A spin-3 Bose gas with collision energies 8, 0, 5, 6: bounds for all particle numbers

N bosons of spin f = 3 share one spatial mode, so each has 7 states. With n_F the number of pairs of total spin F = 0, 2, 4, 6,
H = 8 n₀ + 5 n₄ + 6 n₆.
Bound the ground-state energy E_N for every N, and the energy per pair e = lim 2E_N/N².

Bounds are rounded outwards (lower ones down, upper ones up). Gaps and percentages come from the printed numbers.

The energy per pair is linear in the fractions x_F of pairs with each F, and any condensate bounds it from above. In one Zeeman state the x_F are squared Clebsch–Gordan coefficients, and the energies are about 6 for |3⟩, 5.545 for |2⟩, 4.026 for |1⟩ and 4.909 for |0⟩. The lowest has x = (0, 2/7, 20/77, 5/11). Among all superpositions of two Zeeman states, the following have the two lowest interior minima. The state √p |3⟩ + √(1 − p) |−2⟩ has 6 p² + (61/11) (1 − p)² + (314/77) p(1 − p), which is 6905/1771 ≤ 3.899 at p = 54/115. The state √p |3⟩ + √(1 − p) |−1⟩ has 6 p² + (310/77) (1 − p)² + (596/77) p(1 − p), which is 3401/847 ≤ 4.016 at p = 3/44. Varying all 7 amplitudes gives e ≤ 3.891, with x ≈ (0.0001, 0.2972, 0.3269, 0.3758).

For k = 1, …, 6, the rank-k multipole's square, N + 2 Σ R_k(F) n_F with the 6j symbol R_k(F) = 7{3 3 F; 3 3 k}, isn't negative. So G_k = Σ R_k(F) x_F ≥ −1/(N − 1), which tends to 0. Minimizing over the x_F under such conditions bounds e from below. Start from e ≥ 0 at x₂ = 1, and each time impose the violated one that gains most.
1. G₁ = (−12 x₀ − 9 x₂ − 2 x₄ + 9 x₆)/12 is −0.75 there. Imposing G₁ ≥ 0 gives e ≥ 3.000, at x₂ = 1/2 and x₆ = 1/2. In its place, G₄ (which was −0.50) would give 2.525.
2. G₄ = (198 x₀ − 99 x₂ + 97 x₄ + 9 x₆)/198 is −5/22 there. Imposing G₄ ≥ 0 gives e ≥ 3.779, at x₂ = 9/28, x₄ = 45/154 and x₆ = 17/44.
All 6 now hold. As Σ x_F = 1,
8 x₀ + 5 x₄ + 6 x₆ = 291/77 + (212/77) G₁ + (24/7) G₄ + (39/11) x₀,
so for every N, (291/77) N(N − 1) − (68/11) N ≤ 2E_N ≤ 3.891 N(N − 1).

Unrounded, the best condensate has G₁ ≈ 0.0044, G₂ ≈ 0.087, G₃ ≈ 0.17, G₄ ≈ 0.029, G₅ ≈ 0.21, G₆ ≈ 0.14. With its energy rounded up to 3.891, the excess of 0.112 over 3.779 comes from the certificate's terms (multiplier times value in the unrounded state), led by (24/7)·0.0287 for G₄ (88%) and (212/77)·0.00444 for G₁ (11%). The other 1% is rounding and smaller terms.

Any q of the bosons have at least the q-particle ground energy, so that energy per pair also bounds e. It can be taken for the plain H, or after subtracting the best multiples of the G_k.
q | levels | e ≥, plain | e ≥, with G_k | gap | time
2 | 4 | 0.000 | 3.779 | 14% | <1 ms
3 | 8 | 2.272 | 3.779 | 14% | 40 ms
4 | 18 | 2.561 | 3.779 | 14% | 80 ms
6 | 58 | 3.080 | 3.779 | 14% | 0.1 s
8 | 151 | 3.324 | 3.779 | 14% | 0.2 s
12 | 676 | 3.524 | 3.779 | 14% | 1 s
Gaps are shares of 131/28 − 3.891, the gain over the mean pair energy. So 3.779 ≤ e ≤ 3.891. With the energy capped at that upper bound, the linear program proves that the optimal condensate has x₀ ≤ 0.032 and a spin per boson, √(12 G₁), of at most 0.70.

At finite N, the bounds on E_N are:
N | ≥ (same certificate) | ≥ (linear program at this N) | ≤ (diagonalization) | ≤ (condensate)
8 | 81.0 | 81.0 | 93.1 | 109.0
9 | 108.2 | 108.2 | 121.8 | 140.1
12 | 212.3 | 212.3 | 232.6 | 256.9
16 | 404.0 | 404.0 | 434.5 | 467.0
24 | 968.8 | 968.8 | 1025.4 | 1074.0